A pseudospin-7/2 Bose gas with collision energies 0, 2, 7, 5: bounds for all particle numbers

N bosons share the 8 states of a pseudospin f = 7/2, such as the lowest Landau level of a sphere with 7 vortices. With n_F the number of pairs of total spin F = 1, 3, 5, 7,
H = 2 n₃ + 7 n₅ + 5 n₇.
Bound the ground-state energy E_N for every N, and the energy per pair e = lim 2E_N/N².

Bounds are rounded outwards (lower ones down, upper ones up). Pair fractions are rounded to sum to 1.

The energy per pair is linear in the fractions x_F of pairs with each F, and any condensate bounds it from above. In one Zeeman state the x_F are squared Clebsch–Gordan coefficients, and the energies are about 5 for |7/2⟩, 5.923 for |5/2⟩, 4.604 for |3/2⟩ and 3.942 for |1/2⟩. The lowest has x = (4/21, 2/11, 20/91, 175/429). Among all superpositions of two Zeeman states, the following have the two lowest interior minima. The state √p |7/2⟩ + √(1 − p) |−7/2⟩ has 5 p² + 5 (1 − p)² + (303/143) p(1 − p), which is 1733/572 ≤ 3.030 at p = 1/2. The state √p |3/2⟩ + √(1 − p) |−1/2⟩ has (1975/429) p² + (1691/429) (1 − p)² + (2371/429) p(1 − p), which is at most 3.482 at p = 0.39. A search over all 8 amplitudes finds nothing below the best of these, so e ≤ 3.030, with x ≈ (0.292, 0.186, 0.022, 0.500).

For k = 1, …, 7, the rank-k multipole's square, N + 2 Σ R_k(F) n_F with the 6j symbol R_k(F) = 8{7/2 7/2 F; 7/2 7/2 k}, isn't negative. So G_k = Σ R_k(F) x_F ≥ −1/(N − 1), which tends to 0. Minimizing over the x_F under such conditions bounds e from below. Start from e ≥ 0 at x₁ = 1, and each time impose the violated one that gains most. Bounds come from the unrounded minima.
1. G₁ = (−59 x₁ − 39 x₃ − 3 x₅ + 49 x₇)/63 is −59/63 there. Imposing G₁ ≥ 0 gives e ≥ 2.731, at x₁ = 49/108 and x₇ = 59/108. In its place, G₃ (which was −0.62) would give 1.211, G₅ (which was −0.048) would give 0.812 and G₆ (which was −0.33) would give 0.785.
2. G₆ = (−143 x₁ + 221 x₃ + 53 x₅ + x₇)/429 is −0.150 there. Imposing G₆ ≥ 0 gives e ≥ 2.936, at x₁ ≈ 0.298, x₃ ≈ 0.191 and x₇ ≈ 0.511. In its place, G₃ (which was −0.16) would give 2.935 and G₅ (which was −0.013) would give 2.879.
3. G₅ = (−143 x₁ − 39 x₃ + 1089 x₅ + 49 x₇)/3003 is −0.0083 there. Imposing G₅ ≥ 0 gives e ≥ 3.027, at x₁ ≈ 0.29405, x₃ ≈ 0.18257, x₅ ≈ 0.02262 and x₇ ≈ 0.50076.
4. G₃ = (−143 x₁ + 93 x₃ − 3 x₅ + 49 x₇)/231 is −0.00260 there. Imposing G₃ ≥ 0 gives e ≥ 3.029, at x₁ ≈ 0.292, x₃ ≈ 0.186, x₅ ≈ 0.022 and x₇ ≈ 0.500.
All 7 now hold. As Σ x_F = 1,
2 x₃ + 7 x₅ + 5 x₇ = 1733/572 + (1167/572) G₁ + (45/4) G₅ + (49/52) G₃,
so for every N, (1733/572) N(N − 1) − (8141/572) N ≤ 2E_N ≤ (1733/572) N(N − 1).

The two sides meet: e = 1733/572, against a mean of 83/18 over all pair states. So the condensate √(1/2) |7/2⟩ + √(1/2) |−7/2⟩ is a global minimum, and any other also has G₁ = G₃ = G₅ = 0. Unrounded, the best condensate has G₁ = 0, G₂ ≈ 0.47, G₃ = 0, G₄ ≈ 0.071, G₅ = 0, G₆ ≈ 0.0023, G₇ ≈ 0.27.

At finite N, the bounds on E_N are:
N | ≥ (same certificate) | ≥ (linear program at this N) | ≤ (diagonalization) | ≤ (condensate)
6 | 2.7 | 33.3 | 35.4 | 45.5
8 | 27.9 | 67.9 | 70.8 | 84.9
9 | 45.0 | 89.6 | 95.0 | 109.1
12 | 114.5 | 172.4 | 178.8 | 200.0
16 | 249.7 | 323.8 | 335.2 | 363.6